⁶⁹Ni in the p3/2–f5/2–p1/2–g9/2 shell model with pairing and quadrupole forces

⁶⁹Ni is modelled as 13 neutrons outside an inert ⁵⁶Ni core, in the finite basis of the orbits 1p3/2, 0f5/2, 1p1/2 and 0g9/2 at ε = 0, 0.8, 1.1 and 3.5 MeV. They interact only through pairing of time-reversed states, with G = 0.3 MeV (so that a J = 0 pair in one orbit gains (j + ½)G), and the force −0.1 MeV·(r₁r₂/b²)² P₂(cos θ₁₂) between distinct nucleons, for oscillator orbitals of length b. Bound the ground-state energy E, the lowest of 36,998 levels.

Bounds are rounded outwards (lower ones down, upper ones up). Gaps come from the printed numbers, and each set of other percentages is rounded to sum to 100%, counting any unlisted rest.

Some diagonal elements of the interaction V, in MeV:
f5/2–f5/2, J = 0, 2, 4: −1.36, −0.05, 0.23
f5/2–p1/2, J = 2, 3: −0.06, 0.28
f5/2–g9/2, J = 2…7: −0.47, −0.16, 0.13, 0.30, 0.22, −0.26
p1/2–p1/2, J = 0: −0.30
p1/2–g9/2, J = 4, 5: 0, 0
g9/2–g9/2, J = 0, 2, 4, 6, 8: −2.23, −0.48, −0.01, 0.36, 0.13
Between J = 0 pairs in p3/2, f5/2, p1/2, g9/2, V ≈ [−1.00, −0.83, −1.00, −0.95; −0.83, −1.36, −1.00, −1.16; −1.00, −1.00, −0.30, −0.67; −0.95, −1.16, −0.67, −2.23].

Average over all determinants of (p3/2)⁴ (f5/2)⁶ (p1/2)² (g9/2)¹. Pair counts times means of the unrounded V are 6·0.0350 for p3/2–p3/2, 24·0.0200 for p3/2–f5/2, 8·0.2025 for p3/2–p1/2, 15·0.0326 for f5/2–f5/2, 12·0.1400 for f5/2–p1/2 and 1·(−0.3000) for p1/2–p1/2, with a mean of 0 for the other 12 pairs. With Σε = 10.5, this centroid gives E ≤ 14.68.

H is the sum over 78 pairs of V + (ε₁ + ε₂)/12, whose lowest eigenvalues are at least −3.912 (J = 0⁺), −0.630 (J = 2⁺), −0.497 (J = 0⁺), −0.258 (J = 0⁺), −0.234 (J = 1⁺) and −0.131 (J = 2⁺). So E ≥ 78·(−3.912) ≥ −305.14. By Sasaki's bound one pair state holds at most (13 − 1)/2 = 6 pairs, so filling the multiplets gives E ≥ 6·(−3.912) + 30·(−0.630) + 6·(−0.497) + 6·(−0.258) + 18·(−0.234) + 12·(−0.131) ≥ −52.69.

Minimizing ⟨H⟩ over two-body density matrices that obey necessary conditions gives a lower bound. Coupled to good angular momentum, the matrix has 65 entries. D, Q and G require ⟨O†O⟩ ≥ 0 for O = aa, a†a† and a†a, and T1 and T2 require ⟨O†O + OO†⟩ ≥ 0 for a†a†a† and a†a†a, in blocks labelled by the rank and parity of O. Where a row's optimum clearly violates a block not yet imposed, one is named.
conditions | blocks, largest size | E ≥ | gap | violated eigenvalue | time
D | 13, 6 | −305.07 | 10181% | G(1⁺): −9.9 | 20 ms
DQ | 26, 6 | −125.49 | 4407% | G(1⁺): −3.6 | 30 ms
DG | 29, 9 | 4.23 | 236% | Q(2⁺): −0.25 | 50 ms
DQG | 42, 9 | 6.48 | 164% | T2(3/2⁺): −0.32 | 50 ms
+T1 | 63, 16 | 7.79 | 122% | T2(1/2⁻): −0.14 | 0.1 s
+T2 | 88, 50 | 9.17 | 77% | – | 0.7 s
From above, Hartree–Fock (80 ms) gives 14.25 and diagonalization in the better parity sector (18,477 states, 0.8 s) gives 11.57. So 9.17 ≤ E ≤ 11.57 MeV, with the lower bound from the +T2 row, whose own certificate isn't printed. Gaps to that upper bound are shares of 3.11 MeV, the trial state's gain below the centroid.

In the trial state, the DQG certificate's squares make up its gap of 5.09 MeV (G 68%, Q 28%, D 4%). Of its 16 G blocks, these matter most. Listed, from unrounded values, are the lowest eigenvalue at the DQ optimum, the MeV lost if the block is dropped, its squares' value in the trial state, and the main transitions in its leading square (where that is well determined).
block | eigenvalue | loss | value | transitions
(1⁺) | −3.55 | 2.2 | 0.65 | 51% g9/2→g9/2, 23% f5/2→f5/2, 20% p3/2→p3/2
(3⁺) | −3.22 | 0.73 | 0.68 | 94% g9/2→g9/2
(3⁻) | −2.77 | 0.52 | 0.40 | 67% g9/2→p3/2, 27% g9/2→f5/2, 4% p3/2→g9/2
(2⁻) | −2.77 | 0.35 | 0.13 | 94% g9/2→f5/2, 6% f5/2→g9/2
(4⁻) | −3.38 | 0.32 | 0.46 | 41% g9/2→p1/2, 38% g9/2→p3/2, 10% p1/2→g9/2
(2⁺) | −2.91 | 0.29 | 0.35 | 43% p1/2→f5/2, 30% p1/2→p3/2, 20% g9/2→g9/2
(0⁺) | 3.04 | 0.29 | 0.43 | –
(5⁻) | −3.38 | 0.058 | 0.15 | 43% g9/2→p1/2, 29% g9/2→f5/2, 14% g9/2→p3/2

The orbits' occupations (uncertified), and the number of pairs in the fullest J = 0 state, with I the total spin:
optimum | p3/2 | f5/2 | p1/2 | g9/2 | pairs | ⟨I²⟩
DQ | 2.66 | 3.95 | 0.99 | 5.40 | 36.16 | −962.4
DQG | 3.11 | 4.27 | 0.83 | 4.79 | 2.54 | 0.1
+T1 | 3.32 | 4.62 | 0.94 | 4.13 | 2.63 | 0.04
+T2 | 3.52 | 4.89 | 1.11 | 3.49 | 2.35 | 0.8
Hartree–Fock | 3.75 | 5.44 | 0.80 | 3.00 | 0.90 | 28.6
diagonalization | 3.60 | 5.09 | 1.07 | 3.24 | 1.92 | 24.8

With ⟨H⟩ ≤ 11.57 added, the last rung proves that the lowest state has, on average, 2.04 to 4.00 nucleons in p3/2, 3.02 to 6.00 in f5/2, 0.02 to 2.00 in p1/2 and 1.40 to 5.51 in g9/2.